The Neumann gap of a polyomino of 16 squares

· · · A · · ·
· B C D · · ·
· · · E · F G
H I J K L M ·
· N · O P · ·

With ∂ψ/∂n = 0 on the boundary of these 16 unit squares, the continuum −∇² has λ₁ = 0. Bound λ₂. Refine the bounds with high-order elements.

Bounds are rounded outwards (lower ones down, upper ones up). Widths come from the printed bounds.

Let m be the mean of ψ on a square. Over adjacent pairs, Σ(m − m′)² ≤ ∫|∇ψ|², and the variance within the squares is at most ∫|∇ψ|²/π². Adding the variances between and within them gives 1/λ₂ ≤ 1/a + 1/π², where a is the gap of the squares' graph Laplacian.

Dropping OP leaves a tree. Join every pair of squares by its path. By Cauchy–Schwarz, 16/a is at most the largest total length of the paths through one link.

link | smaller side | sizes | each side's summed distances to it | total length
EK | ABCDE | 5, 11 | 8, 22 | 5×11 + 11×8 + 5×22 = 253
KL | FGLMP | 5, 11 | 7, 23 | 5×11 + 11×7 + 5×23 = 247
DE | ABCD | 4, 12 | 4, 33 | 4×12 + 12×4 + 4×33 = 228
JK | HIJN | 4, 12 | 5, 26 | 4×12 + 12×5 + 4×26 = 212
LM | FGM | 3, 13 | 3, 35 | 3×13 + 13×3 + 3×35 = 183
IJ | HIN | 3, 13 | 2, 38 | 3×13 + 13×2 + 3×38 = 179
FM | FG | 2, 14 | 1, 48 | 2×14 + 14×1 + 2×48 = 138
CD | BC | 2, 14 | 1, 46 | 2×14 + 14×1 + 2×46 = 134
FG | G | 1, 15 | 0, 62 | 15 + 62 = 77
BC | B | 1, 15 | 0, 60 | 15 + 60 = 75
HI | H | 1, 15 | 0, 52 | 15 + 52 = 67
IN | N | 1, 15 | 0, 52 | 15 + 52 = 67
AD | A | 1, 15 | 0, 48 | 15 + 48 = 63
LP | P | 1, 15 | 0, 40 | 15 + 40 = 55
KO | O | 1, 15 | 0, 34 | 15 + 34 = 49

So a ≥ 16/253 and λ₂ ≥ 0.0628. The full Laplacian has the diagonal (1, 1, 2, 3, 2, 2, 1, 1, 3, 2, 4, 3, 2, 1, 2, 2). With 0.109 taken off it, the pivots are 0.891, 0.891, 0.769, 0.468, −0.247, 1.89, 0.362, 0.891, 1.77, 1.33, 7.18, 2.75, 0.227, 0.056, 1.65, 0.018. Only E's is negative, so a > 0.109 and λ₂ ≥ 0.107. From above, try a bilinear ψ with these corner values:

  ·   ·   ·  20  20   ·   ·   ·
  ·  24  22  19  18   ·   ·   ·
  ·  24  22  14  11 −11 −11 −12
−11 −10  −8  −1   0  −8 −11 −12
−11 −10  −8  −5  −5  −7  −9   ·
  · −10 −10  −5  −6  −6   ·   ·

Summed from A to P, ∫|∇ψ|² = (16 + 24 + 244 + 244 + 1036 + 36 + 6 + 6 + 24 + 190 + 124 + 210 + 52 + 16 + 4 + 10)/6 = 1121/3, ∫ψ² = (13348 + 19056 + 13456 + 8770 + 1810 + 3798 + 4764 + 3972 + 2928 + 1180 + 334 + 996 + 2782 + 3256 + 994 + 1300)/36 = 20686/9 and ∫ψ = −1. Without its mean, ψ gives λ₂ ≤ 0.163. On triangles of diameter h, Crouzeix–Raviart elements with Liu's correction, and conforming linear ones, give these lower and upper bounds:

h | edges | lower | upper | width/upper | time
1 | 112 | 0.122 | 0.164 | 26% | 8 ms
1/2 | 416 | 0.132 | 0.150 | 12% | 20 ms
1/4 | 1600 | 0.1373 | 0.1439 | 4.6% | 40 ms
1/8 | 6272 | 0.1392 | 0.1418 | 1.8% | 0.3 s (also bounding λ₃ to λ₆)

The finest mesh also proves λ₃ ≥ ρ = 0.168. For a normalized trial state u of energy Λ < ρ and a field σ with div σ = −Λu and σ·n = 0 on the walls, let η² = ∫|σ − ∇u|². Lehmann–Goerisch gives 1/λ₂ ≤ 1/Λ + ρη²/(Λ²(ρ − Λ)).

degree | triangles | η² | lower | upper Λ | width/upper | time
2 | 64 | 0.00516 | 0.115 | 0.145 | 21% | 20 ms
3 | 304, graded | 6.4×10⁻⁵ | 0.14013 | 0.14053 | 0.28% | 60 ms
4 | 544, graded | 1.8×10⁻⁶ | 0.140472 | 0.1404833 | 0.0080% | 0.1 s